A one-dimensional cluster A₃BC with contact forces

The real line holds three bosons A of mass 1, one particle B of mass 2 and a fixed centre C. H = Σpᵢ²/2mᵢ + Σgᵢⱼδ(xᵢ − xⱼ) over ten pairs (ħ = 1), where g(AA) = 0, g(AB) = 1, g(AC) = −1 and g(BC) = −2. Is A₃BC stable, and where is the bottom E of its spectrum?

Decimal bounds are rounded outwards (lower ones down, upper ones up). Percentages come from the printed bounds.

A pair of reduced mass μ has the cusp exp(−κ|x|), with κ = −μg: κ(AA) = 0 × 1/2 = 0, κ(AB) = −1 × 2/3 = −2/3, κ(AC) = 1 × 1 = 1 and κ(BC) = 2 × 2 = 4. So AC is bound at −½ × 1 × 1 = −1/2 and BC is bound at −½ × 4 × 2 = −4.

Share each particle's kinetic energy equally among its attractive pairs (one for A, one for B), which then have reduced masses μ(AC) = 1 and μ(BC) = 2. Dropping the AB repulsion leaves E ≥ −Σμg²/2 = −11/2 = −5.5000.

Barta: E is at least the least Hψ/ψ of any positive ψ. The product ψ of the ten cusps cancels every δ, and decays in each gap at the rate a = Σκ of the pairs spanning it. With vᵢ = −∂ᵢ ln ψ/mᵢ, the ten orderings up to reflection have
ordering | a | v | Hψ/ψ = −Σ½mv² | probability
AAABC | 1/3, 2/3, 1, 7 | −1/3, −1/3, −1/3, −3, 0 | −55/6 | 11/178
AAACB | 1/3, 2/3, 1, 2 | −1/3, −1/3, −1/3, 0, 1 | −7/6 | 77/356
AABAC | 1/3, 2/3, 16/3, 7 | −1/3, −1/3, −7/3, −5/3, 0 | −125/18 | 33/2848
AABCA | 1/3, 2/3, 16/3, 1/3 | −1/3, −1/3, −7/3, 0, 1/3 | −101/18 | 693/2848
AACAB | 1/3, 2/3, 11/3, 2 | −1/3, −1/3, 0, 5/3, 1 | −5/2 | 21/356
AACBA | 1/3, 2/3, 11/3, 1/3 | −1/3, −1/3, 0, 5/3, 1/3 | −53/18 | 63/178
ABAAC | 1/3, 11/3, 16/3, 7 | −1/3, −5/3, −5/3, −5/3, 0 | −101/18 | 3/1424
ABACA | 1/3, 11/3, 16/3, 1/3 | −1/3, −5/3, −5/3, 0, 1/3 | −77/18 | 63/1424
ACAAB | 1/3, 16/3, 11/3, 2 | −1/3, 0, 5/3, 5/3, 1 | −23/6 | 21/2848
BAAAC | 2, 11/3, 16/3, 7 | −1, −5/3, −5/3, −5/3, 0 | −31/6 | 1/2848
The least value, in AAABC, proves E ≥ −55/6 ≥ −9.1667. The probabilities go as 1/Πa, and averaging gives E ≤ −328/89 ≤ −3.6853.

The v need not be a gradient. Squaring ∂ᵢ + mᵢvᵢ proves E ≥ −max Σ½mv² whenever the separation speeds of two neighbours, before and after their exchange, add up to at least −2g: 0 for AA, −2 for AB, 2 for AC and 4 for BC. The centre C keeps v = 0. The optimum rounds to this, with v reversed and negated in mirror images.
ordering | v | Σ½mv²
AAABC | −0.17, −0.17, −0.17, −2.01, 0 | 4.08345
AAACB | −0.26, −0.26, −0.26, 0, 1.99 | 4.0615
AABAC | −0.15, −0.15, −1.59, −1.75, 0 | 4.08185
AABCA | −0.17, −0.17, −2, 0, 0.25 | 4.06015
AACAB | −0.33, −0.33, 0, 1.74, 1.56 | 4.0563
AACBA | −0.25, −0.25, 0, 2, 0.18 | 4.0787
ABAAC | −0.1, −1.12, −1.68, −1.68, 0 | 4.0818
ABACA | −0.15, −1.58, −1.75, 0, 0.32 | 4.0901
ACAAB | −0.43, 0, 1.67, 1.67, 1.1 | 4.09135
BAAAC | −0.59, −1.57, −1.57, −1.57, 0 | 4.04545
In AACBA, for instance, AA has 2 × 0 = 0, AC has 0.25 + 1.75 = 2 with ACABA, CB has 2 + 2 = 4 with AABCA and BA has −1.82 − 0.18 = −2 with AACAB. Hence E ≥ −4.09135.

For an upper bound, let the rate in a gap depend freely on the two groups that it separates: a = 0.041 for A–A₂BC, 3.7 for B–A₃C, 4.5 for C–A₃B, 0.13 for A₂–ABC, 4 for AB–A₂C, 4.2 for AC–A₂B and 0.3 for BC–A₃.
ordering | probability | v | Σ½mv² | contacts Σga
AAABC | 0.0534 | −0.041, −0.089, −0.17, −2.1, 0 | 4.429 | 0.3 − 9 = −8.7
AAACB | 0.0650 | −0.041, −0.089, −0.17, 0, 1.85 | 3.442 | −0.3 − 7.4 = −7.7
AABAC | 0.0038 | −0.041, −0.089, −2.035, −0.3, 0 | 4.191 | 0.13 + 4.2 − 4.5 = −0.17
AABCA | 0.4190 | −0.041, −0.089, −2.035, 0, 0.041 | 4.147 | 0.13 − 8.4 − 0.041 = −8.311
AACAB | 0.0049 | −0.041, −0.089, 0, 0.3, 1.85 | 3.472 | −0.13 − 4 + 3.7 = −0.43
AACBA | 0.4400 | −0.041, −0.089, 0, 1.9795, 0.041 | 3.924 | −0.13 − 8 + 0.041 = −8.089
ABAAC | 0.0001 | −0.041, −1.9795, −0.2, −0.3, 0 | 3.984 | 0.041 + 4 − 4.5 = −0.459
ABACA | 0.0136 | −0.041, −1.9795, −0.2, 0, 0.041 | 3.940 | 0.041 + 4 − 4.2 − 0.041 = −0.2
ACAAB | 0.0002 | −0.041, 0, 0.2, 0.3, 1.85 | 3.488 | −0.041 − 4.2 + 3.7 = −0.541
BAAAC | under 0.0001 | −1.85, −0.3, −0.2, −0.3, 0 | 3.533 | 3.7 − 4.5 = −0.8
The unrounded entries give E ≤ −4.0002, and sums of 3, 8 and 24 such functions, with identical particles told apart and then symmetrized, give −4.0141, −4.0206 and −4.0298 (3.4 s).

Against E ≤ −4.0298, relative gaps are 36% for shared kinetic energy, 127% for Barta and 1.0% for the unrounded v, whose bound is −4.0709 (30 ms). Dropping the AB repulsion lowers that to −5.500.

The same bound on the fragments gives thresholds of at least −4.0468 for A + A₂BC, at least −4.0232 for A₂ + ABC, −4 for BC + A₃, −3/2 for B + A₃C, −1 for AB + A₂C, −1/2 for AC + A₂B and 0 for C + A₃B. The upper bound is not below the value for A + A₂BC, so stability is left open.